Stability against breakup of p K⁺ p̄ K⁻

Four point charges move in continuous three-dimensional space, with H = Σ pᵢ²/2mᵢ + Σᵢ<ⱼ qᵢqⱼ/rᵢⱼ and ħ = 1. Particles 1 to 4 are p, p̄, K⁺, K⁻, with charges +1, −1, +1, −1 and masses 8.88, 8.88, 4.672, 4.672 in muon masses, so that energies are in muonic hartree. Only Coulomb forces act, and nothing decays. E is the bottom of the spectrum, at zero total momentum. Labels such as 12 name groups of particles. Is there a bound state, and by how much?

All bounds are rounded outwards (lower ones down, upper ones up), with T and the required −V rounded up. Percentages come from the printed numbers and, except the first trial function's, are rounded down.

By the HVZ theorem the continuum starts at the lowest breakup into two fragments. A trial energy proves binding only against lower bounds on those. A fragment with no attraction counts as 0, and a pair with attraction −g/r and ν = 1/mᵢ + 1/mⱼ has −g²/(2ν). Triples are bounded below by a verified local energy (Barta) or by their pairs. Upper bounds come from Gaussians or from their own breakups. Rounded outwards:
12 (p p̄): g = 1, ν = 1/8.88 + 1/8.88, energy −2.22
14 (p K⁻), 23: g = 1, ν = 1/8.88 + 1/4.672, energy [−1.5307, −1.5306]
34 (K⁺ K⁻): g = 1, ν = 1/4.672 + 1/4.672, energy −1.168
123 (p p̄ K⁺), 124: [−2.2237, −2.2200], not shown to be below its pair 12
134 (p K⁺ K⁻), 234: [−1.5346, −1.5306], not shown to be below its pair 14

The breakups, up to symmetry, are:
fragments | their charges | energy
12 + 34 | 0, 0 | −3.388
14 + 23 | 0, 0 | [−3.0614, −3.0612]
123 + 4 | +1, −1 | [−2.2237, −2.2200]
134 + 2 | +1, −1 | [−1.5346, −1.5306]
13 + 24 | +2, −2 | 0
The lowest is 12 + 34.

A first trial function is exp(−Σ aᵢⱼrᵢⱼ²), with a₁₂ = 5.6, a₁₄ = a₂₃ = 0.018, a₃₄ = 1.5 and the rest zero. Its kinetic energy is (3/2)Σaν ≈ (3/2)(5.6 × 0.2252 + 2 × 0.018 × 0.3267 + 1.5 × 0.4281) ≈ 2.87. Each ⟨1/r⟩ is √(8/(πΩ)), where Ω is the pair's resistance in a network of conductances aᵢⱼ: Ω₁₂ = 0.1783, Ω₁₃ = Ω₂₄ = 27.99, Ω₁₄ = Ω₂₃ = 27.99, Ω₃₄ = 0.6627. The potential energy is −3.779 + 2 × 0.3016 − 2 × 0.3016 − 1.960 ≈ −5.74. The total, about −2.87, is 15% short of −3.3880.

Sums of such Gaussians, symmetrized and with every aᵢⱼ locally optimized as a random search adds terms, under a growing cap on their widths, give in ball arithmetic the upper bounds U. Margins are relative, and rounded down.
Gaussians | U | margin below −3.3880 | seconds
1 | −2.85 | −15.9% | 0.1
3 | −3.26 | −3.78% | 0.4
8 | −3.36 | −0.827% | 0.9
20 | −3.3840 | −0.119% | 1.8
60 | −3.3952 | 0.212% | 3.7
200 | −3.3967 | 0.256% | 16
With one Gaussian, this search didn't improve on the function above.

U first passes −3.3880 with 60 Gaussians. The system is bound, by at least 0.00870. A separate splitting of H into triples gives E ≥ −3.754, so the binding energy is at most 0.366.

In the last trial state (⟨1/r⟩ is rounded so as to raise the energy, and ⟨r⟩ is uncertified):
pairs | qᵢqⱼ | ⟨1/r⟩ | ⟨r⟩ | ⟨r⟩ of the pair alone
12 | −1 | 4.1620 | 0.375 | 0.338
13, 24 | +1 | 0.93139 | 1.87 | –
14, 23 | −1 | 1.1250 | 1.83 | 0.490
34 | −1 | 2.2439 | 0.667 | 0.642
Its potential energy is thus V ≤ −6.7931, and its kinetic energy is found to be T ≤ 9.3616/m₁ + 9.3616/m₂ + 3.0094/m₃ + 3.0094/m₄. For other masses the same state, best dilated, gives E ≤ −V²/(4T). That proves binding if it's below each breakup whose fragments don't have opposite charges, since a 1/r tail binds any that do. For example:
change | T | E ≤ | those breakups ≥ | verdict
m₁ × 0.5 | 4.4510 | −2.591 | −2.669 (14 + 23) | undecided
m₁ × 0.9 | 3.5139 | −3.283 | −3.272 (12 + 34) | bound
m₁ × 1.1 | 3.3009 | −3.494 | −3.494 (12 + 34) | undecided
m₁ × 2 | 2.8697 | −4.020 | −4.128 (12 + 34) | undecided
m₃ × 0.5 | 4.0409 | −2.854 | −2.999 (12 + 34) | undecided
m₃ × 0.9 | 3.4684 | −3.326 | −3.327 (12 + 34) | undecided
m₃ × 1.1 | 3.3382 | −3.455 | −3.444 (12 + 34) | bound
m₃ × 2 | 3.0747 | −3.752 | −3.808 (14 + 23) | undecided
At the original masses it's enough that −V ≥ 6.7848 > √(4 × 3.3968 × 3.3880). The repulsions add up to at most 1.863 and can only raise thresholds, so they could all be 0.44% stronger.

Suppose that only one level of the trial state's symmetry lay below ρ = −3.3880, which isn't proved. With the state's variance of 0.299 and ρ − U ≥ 0.00870, Temple's inequality would give E ≥ −3.396704 − 0.299/0.00870 ≥ −37.8, no better than −3.754. A further calculation, which weights the residual by the inverse kinetic energy (Lehmann and Goerisch), would give −3.4319. Without the hypothesis, this shows only that some level lies between that value and ρ.